Temple's inequality by Wick ordering in two dimensions

(a) A particle in two dimensions has H = −∇² + V with V = x⁴/2 + y⁴/4 + x² + xy (ħ²/2m = 1). E₀ is its lowest energy. Enclose E₀ from the mean and variance of H in a Gaussian.
(b) As in (a), with V = x⁴/2 + y⁴/4 + x² + xy + y².
(c) As in (a), with V = x⁴/2 + y⁴/4 + x² + xy + 4y².

Bounds are rounded outwards (lower ones down, upper ones up), and energy variances are rounded up. Gaps and percentages come from the rounded numbers as printed.

(a) The ground state is unchanged by every reversal of coordinates that keeps V; let E₁ be the next such level. With V₀ = x² + y²,
  V − V₀ = (1/2)(x² − y²/5 − 1/5)² + (23/100)(y² − 62/23)² + (1/5)(xy + 3/2)² + (1/5)(x + y)² − 197/92
V₀'s first such excited state is the one that grows as x² times its Gaussian, at 1 + 1 + 2 + 2 = 6, so E₁ ≥ 6 − 197/92 > 19/5 = ρ. If E₁ ≥ ρ, then (H − E₀)(H − ρ) ≥ 0, so a state of mean energy η < ρ and variance σ² gives Temple's bounds η − σ²/(ρ − η) ≤ E₀ ≤ η.

If a Gaussian φ² gives x the variance α, the Wick powers :x²: = x² − α, :x³: = x³ − 3αx and :x⁴: = x⁴ − 6αx² + 3α² are orthogonal, with ⟨(:xⁿ:)²⟩ = n!αⁿ. Mixed powers are their products. In them, the constant term of Hφ/φ is η and the rest gives σ².

Take φ = e^(−x² − y²/2), with variances (1/4, 1/2). Then
  Hφ/φ = x⁴/2 + y⁴/4 − 3x² + xy − y² + 3
    = (1/2):x⁴: + (1/4):y⁴: − (9/4):x²: + :xy: − (1/4):y²: + 65/32
  σ² = (1/2)²(3/32) + (1/4)²(3/2) + (9/4)²(1/8) + (1/8) + (1/4)²(1/2) ≤ 0.907
with 70% of that from :x²:. So η = 65/32 and E₀ ≥ 65/32 − 0.907/(19/5 − 65/32) > 1.518.

Take φ = e^(−3x²/4 − y²/2), with variances (1/3, 1/2). Then
  Hφ/φ = x⁴/2 + y⁴/4 − 5x²/4 + xy − y² + 5/2
    = (1/2):x⁴: + (1/4):y⁴: − (1/4):x²: + :xy: − (1/4):y²: + 31/16
  σ² = (1/2)²(8/27) + (1/4)²(3/2) + (1/4)²(2/9) + (1/6) + (1/4)²(1/2) ≤ 0.38
with 44% of that from :xy:. So η = 31/16 and E₀ ≥ 31/16 − 0.38/(19/5 − 31/16) = 20663/11920 > 1.733.

So 1.733 ≤ E₀ ≤ 1.938, a gap of 11% of the zero-point energy (1.92). Numerically (uncertified) E₀ ≈ 1.8635. On the same scale the lower bounds 1.518 and 1.733 miss it by 18% and 6.8%, and the upper bounds 2.032 and 1.938 by 8.8% and 3.9%.

(b) With V₀ = x² + y²,
  V − V₀ = (1/2)(x² − y²/3 − 1/3)² + (7/36)(y² − 8/7)² + (1/3)(xy + 1/2)² + (1/3)(x + y)² − 11/28
V₀'s first such excited state is the one that grows as x² times its Gaussian, at 1 + 1 + 2 + 2 = 6, so E₁ ≥ 6 − 11/28 > 28/5 = ρ.

Take φ = e^(−x² − y²/2), with variances (1/4, 1/2). Then
  Hφ/φ = x⁴/2 + y⁴/4 − 3x² + xy + 3
    = (1/2):x⁴: + (1/4):y⁴: − (9/4):x²: + :xy: + (3/4):y²: + 81/32
  σ² = (1/2)²(3/32) + (1/4)²(3/2) + (9/4)²(1/8) + (1/8) + (3/4)²(1/2) ≤ 1.16
with 55% of that from :x²:. So η = 81/32 and E₀ ≥ 81/32 − 1.16/(28/5 − 81/32) > 2.153.

Take φ = e^(−3x²/4 − 5y²/8), with variances (1/3, 2/5). Then
  Hφ/φ = x⁴/2 + y⁴/4 − 5x²/4 + xy − 9y²/16 + 11/4
    = (1/2):x⁴: + (1/4):y⁴: − (1/4):x²: + :xy: + (3/80):y²: + 479/200
  σ² = (1/2)²(8/27) + (1/4)²(384/625) + (1/4)²(2/9) + (2/15) + (3/80)²(8/25) ≤ 0.261
with 51% of that from :xy:. So η = 479/200 and E₀ ≥ 479/200 − 0.261/(28/5 − 479/200) > 2.313.

So 2.313 ≤ E₀ ≤ 2.395, a gap of 3.5% of the zero-point energy. Numerically (uncertified) E₀ ≈ 2.3566. On the same scale the lower bounds 2.153 and 2.313 miss it by 8.6% and 1.9%, and the upper bounds 2.532 and 2.395 by 7.4% and 1.6%.

(c) With V₀ = 9x²/4 + 9y²/4,
  V − V₀ = (1/2)(x² − 19/12)² + (1/4)(y² + 1/6)² + (1/3)(x + 3y/2)² + 11y²/12 − 121/96
V₀'s first such excited state is the one that grows as x² times its Gaussian, at 3/2 + 3/2 + 3 + 3 = 9, so E₁ ≥ 9 − 121/96 > 77/10 = ρ.

Take φ = e^(−x² − y²), with variances (1/4, 1/4). Then
  Hφ/φ = x⁴/2 + y⁴/4 − 3x² + xy + 4
    = (1/2):x⁴: + (1/4):y⁴: − (9/4):x²: + :xy: + (3/8):y²: + 217/64
  σ² = (1/2)²(3/32) + (1/4)²(3/32) + (9/4)²(1/8) + (1/16) + (3/8)²(1/8) ≤ 0.743
with 85% of that from :x²:. So η = 217/64 and E₀ ≥ 217/64 − 0.743/(77/10 − 217/64) > 3.218.

Take φ = e^(−3x²/4 − y²), with variances (1/3, 1/4). Then
  Hφ/φ = x⁴/2 + y⁴/4 − 5x²/4 + xy + 7/2
    = (1/2):x⁴: + (1/4):y⁴: − (1/4):x²: + :xy: + (3/8):y²: + 211/64
  σ² = (1/2)²(8/27) + (1/4)²(3/32) + (1/4)²(2/9) + (1/12) + (3/8)²(1/8) ≤ 0.195
with 43% of that from :xy:. So η = 211/64 and E₀ ≥ 211/64 − 0.195/(77/10 − 211/64) > 3.252.

So 3.252 ≤ E₀ ≤ 3.297, a gap of 1.4% of the zero-point energy. Numerically (uncertified) E₀ ≈ 3.2742. On the same scale the lower bounds 3.218 and 3.252 miss it by 1.7% and 0.68%, and the upper bounds 3.391 and 3.297 by 3.6% and 0.70%.